Ground state of a quantum graph with four independent loops and five Dirichlet ends

The wires are AB, AC, AD, BE, CD, CE, DF, DH, FG, FH, GI, GJ, IJ, BO, EO, HO, IO, JO of length 1. On each, the Hamiltonian is −d²/dx². At an end marked O, ψ = 0. At the vertices A to J, ψ is continuous and its outgoing slopes add up to zero. Bound the lowest level λ₁.

Bounds are rounded outwards (lower ones down, upper ones up), and the tabulated energies are rounded up. Gaps come from the printed bounds.

The total length is 18, and every point has two routes to O that share no wire, so rearrangement onto an interval gives λ₁ ≥ π²/324 ≥ 0.0304.

The torsion function w solves −w″ = 1. Its vertex values, named after the vertices, obey Σ(own − neighbour's)/ℓ = Σℓ/2, summed over a vertex's wires, of lengths ℓ:

6A − 2B − 2C − 2D = 3
−2A + 6B − 2E = 3
−2A + 6C − 2D − 2E = 3
−A − C + 4D − F − H = 2
−2B − 2C + 6E = 3
−2D + 6F − 2G − 2H = 3
−2F + 6G − 2I − 2J = 3
−2D − 2F + 6H = 3
−2G + 6I − 2J = 3
−2G − 2I + 6J = 3

So (A, B, C, D, E, F, G, H, I, J) = (1150, 752, 1150, 1194, 752, 1116, 912, 888, 633, 633)/236.

wire | ℓ | w, with x from the first end | maximum | ∫w | ∫w²
AB | 1 | 575/118 − 70x/59 − x²/2 | 4.873 at A | 4.113 | 17.16
AC | 1 | 575/118 + x/2 − x²/2 | 4.998 at x = 1/2 | 4.956 | 24.57
AD | 1 | 575/118 + 81x/118 − x²/2 | 5.108 at x = 81/118 | 5.049 | 25.50
BE | 1 | 188/59 + x/2 − x²/2 | 3.311 at x = 1/2 | 3.270 | 10.69
CD | 1 | 575/118 + 81x/118 − x²/2 | 5.108 at x = 81/118 | 5.049 | 25.50
CE | 1 | 575/118 − 70x/59 − x²/2 | 4.873 at C | 4.113 | 17.16
DF | 1 | 597/118 + 10x/59 − x²/2 | 5.074 at x = 10/59 | 4.977 | 24.79
DH | 1 | 597/118 − 47x/59 − x²/2 | 5.059 at D | 4.494 | 20.34
FG | 1 | 279/59 − 43x/118 − x²/2 | 4.729 at F | 4.380 | 19.25
FH | 1 | 279/59 − 55x/118 − x²/2 | 4.729 at F | 4.329 | 18.82
GI | 1 | 228/59 − 161x/236 − x²/2 | 3.864 at G | 3.357 | 11.38
GJ | 1 | 228/59 − 161x/236 − x²/2 | 3.864 at G | 3.357 | 11.38
IJ | 1 | 633/236 + x/2 − x²/2 | 2.807 at x = 1/2 | 2.766 | 7.65
BO | 1 | 188/59 − 317x/118 − x²/2 | 3.186 at B | 1.677 | 3.66
EO | 1 | 188/59 − 317x/118 − x²/2 | 3.186 at E | 1.677 | 3.66
HO | 1 | 222/59 − 385x/118 − x²/2 | 3.763 at H | 1.965 | 5.04
IO | 1 | 633/236 − 515x/236 − x²/2 | 2.682 at I | 1.424 | 2.63
JO | 1 | 633/236 − 515x/236 − x²/2 | 2.682 at J | 1.424 | 2.63

For a positive function, the least value of −w″/w is a lower bound (Barta), so λ₁ ≥ 1/max w ≥ 0.1957. As a trial state, w gives λ₁ ≤ ∫w/∫w² ≈ 62.38/251.8, at most 0.2478.

Grounding one more vertex (ψ = 0 there) gives a lowest level of at most λ₂. The new torsion function peaks at 3.118 for A, 3.983 for B, 3.118 for C, 2.312 for D, 3.983 for E, 3.196 for F, 169/40 for G, 3.449 for H, 4.674 for I and 4.674 for J. With D grounded it has A = 3/2, B = 3/2, C = 3/2, E = 3/2, F = 21/13, G = 30/13, H = 27/26, I = 99/52, J = 99/52 and peaks on GI and on GJ, so Barta gives λ₂ ≥ 0.432.

With more digits, the energy of w is 62.377/251.80 ≈ 0.24772, and its variance is 18/251.80 − 0.24772² ≈ 0.01012. Temple's bound is 0.24772 − 0.01012/(0.432 − 0.24772), so λ₁ ≥ 0.1928, no better than Barta's 0.1957. Each further step solves −v″ = w and replaces w by v. The table gives its energy and variance, and Temple's bound both with λ₂ ≥ 0.432 and with λ₂ ≥ 0.584, which an exact count of levels proves.

step | upper | variance | lower, with 0.432 | with 0.584 | smaller gap/upper | time so far
1 | 0.2478 | 0.01012 | 0.1928 | 0.2176 | 12% | <1 ms
2 | 0.242977 | 0.0002264 | 0.24177 | 0.24231 | 0.27% | 2 ms
3 | 0.2425611 | 2.714×10⁻⁵ | 0.242417 | 0.242481 | 0.033% | 4 ms
4 | 0.242500 | 4.3×10⁻⁶ | 0.242477 | 0.242487 | 0.0054% | 8 ms